Sturmian bounds for Li₂H⁶⁺ as an evenly spaced chain

Nuclei 1–3, of charges 3, 1, 3, are fixed on the z axis at 0, 1.2 and 2.4. An electron in ℝ³, at distances r₁, r₂, r₃ from them, has H = −½Δ − 3/r₁ − 1/r₂ − 3/r₃ in atomic units. We enclose its ground energy E.

Bounds are rounded outwards (lower ones down, upper ones up), and the ratios Mv/v up for E's lower bound and down for its upper one. Gaps and percentages of −E come from the printed bounds.

The point group D∞h makes the sites within {1,3} equivalent. The table gives the distances Rᵢⱼ, the potential of the other charges Zⱼ, and ⟨H⟩ (rounded up) in each nucleus's own 1s orbital. Distances, overlaps and matrices are shown rounded, but used unrounded.
site | to 1 | to 2 | to 3 | Σ Zⱼ/Rᵢⱼ | 1s energy
1 | 0 | 1.2 | 2.4 | 2.08 | −6.58
2 | 1.2 | 0 | 1.2 | 5.00 | −4.50
Site 1 gives E ≤ −6.58, and merging all 7 units of charge gives E ≥ −24.5.

In the inner product of −½Δ + k²/2, k/rᵢ = Σₙ Pᵢₙ/n, where Pᵢₙ projects on the n² Sturmians of shell n about site i (hydrogen orbitals, all with exponent k). So H ≥ −k²/2 exactly when K = Σ ZᵢPᵢₙ/n is at most k (Birman–Schwinger). Past shell N, replacing 1/n by 1/(N+1) raises K and gives a lower bound on E, while replacing it by 0 gives an upper bound. As Σₙ Pᵢₙ = 1, either leaves a finite matrix.

For N = 1, K ≤ 3.5 + ½Σ ZᵢPᵢ₁, and that sum's nonzero eigenvalues are those of Mᵢⱼ = S(Rᵢⱼ)Zⱼ, with the overlap S(R) = (1+kR)e^(−kR). For a positive v, the top one lies between the least and greatest (Mv)ᵢ/vᵢ (Collatz–Wielandt). At k = 5.1, S(1.2) = 0.016 and the rest are under 0.0005. Here are M, with its columns summed over equivalent sites, and a v:
M | 1,3 | 2 | v | Mv/v
1 | 3.000 | 0.016 | 1 | 3.016
2 | 0.094 | 1 | 1 | 1.094
So K ≤ 3.5 + 3.016/2 ≤ 5.1, and E ≥ −13.005.
For the upper bound, K ≥ Σ ZᵢPᵢ₁. At k = 3, S(1.2) = 0.126 and S(2.4) = 0.0061. With v = 1 on {1,3} alone the least ratio is 3.018. So K reaches 3.018 ≥ 3, and E ≤ −4.5.

For N = 2, K ≤ 7/3 + Σ Zᵢ(2Pᵢ₁/3 + Pᵢ₂/6). The ground state is positive, hence symmetric, which leaves 5 functions: the 1s, the 2s and the 2p that points away from the centroid, each summed over equivalent sites and divided by the root of their number. With w = kR, overlaps along a bond are e^(−w) times −2w²/3 (1s, 2s), 1+w−2w²/3+w³/3 (2s, 2s), 2w(1+w)/3 (1s, facing 2p), w(1+w−w²)/3 (2s, facing 2p), 1+w−w³/3 (parallel 2pσ) and 1+w+w²/3 (2pπ). At k = 4.4, let G be the Gram matrix, and d be 4.4 − 7/3 divided by 2Zᵢ/3 or Zᵢ/6. Then G ≤ diag(d) proves K ≤ k.
G | 1s on 1,3 | 2s on 1,3 | 2p on 1,3 | 1s on 2 | 2s on 2 | d
1s on 1,3 | 1.000 | −0.002 | −0.002 | 0.045 | −0.134 | 31/30
2s on 1,3 | −0.002 | 1.009 | 0.009 | −0.134 | 0.265 | 62/15
2p on 1,3 | −0.002 | 0.009 | 1.010 | −0.159 | 0.274 | 62/15
1s on 2 | 0.045 | −0.134 | −0.159 | 1.000 | 0.000 | 3.1
2s on 2 | −0.134 | 0.265 | 0.274 | 0.000 | 1.000 | 12.4
diag(d) − G has the positive pivots 0.0330, 3.12, 3.12, 2.02 and 10.8, so E ≥ −9.68.

More shells, with k tuned, give these bounds in interval arithmetic. Only functions invariant under D∞h are needed, as the ground state is positive.
N | functions | tail 7/(N+1) | lower | upper | gap/(−E) | time
1 | 2 | 7/2 | −12.6 | −4.6 | 120% | 10 ms
2 | 5 | 7/3 | −9.42 | −4.93 | 67% | 8 ms
3 | 10 | 7/4 | −8.14 | −5.44 | 40% | 8 ms
4 | 16 | 7/5 | −7.50 | −5.81 | 25% | 9 ms
6 | 33 | 1 | −7.00 | −6.31 | 10% | 10 ms
8 | 56 | 7/9 | −6.85 | −6.50 | 5.2% | 10 ms
12 | 120 | 7/13 | −6.76 | −6.62 | 2.1% | 20 ms
16 | 208 | 7/17 | −6.728 | −6.665 | 0.94% | 60 ms
20 | 320 | 1/3 | −6.718 | −6.681 | 0.55% | 0.2 s
From N = 12 to 20 the gap falls like N^−2.6. The upper bound passes site 1's −6.58 by N = 12. An uncertified Ritz calculation in 147 Gaussians gives −6.703.

A cut only misprices the weight beyond it. Here, uncertified, are the N = 20 trial state's weights ⟨Pᵢₙ⟩ in percent, the Gaussians' ⟨1/rᵢ⟩ = −∂E/∂Zᵢ, and the same derivative of the N = 2 lower bound.
site | n=1 | 2 | 3 | 4 | 5 | n>5 | ⟨1/rᵢ⟩ | at N=2
1 | 45.9 | 3.9 | 2.4 | 4.7 | 8.2 | 34.9 | 1.63 | 2.86
2 | 7.2 | 13.6 | 31.9 | 15.2 | 13.7 | 18.4 | 0.961 | 1.46
So ⟨−½Δ⟩ ≈ −6.703 + 6×1.63 + 0.961 ≈ 4.0. Cutting only some sites from 20 shells to 2 drops the lower bound from −6.718 to −8.863 for {1,3} (32% of −E) and −6.975 for {2} (3.8%).

Taking one nucleus away, with the others fixed, releases its repulsion less the rise in E:
removed | N | new E | repulsion lost | net energy released
1 | 16 | [−5.3509, −5.3421] | 6.25 | [4.874, 4.920]
2 | 16 | [−5.821, −5.753] | 5 | [4.03, 4.14]
Losing nucleus 1 provably releases most among these.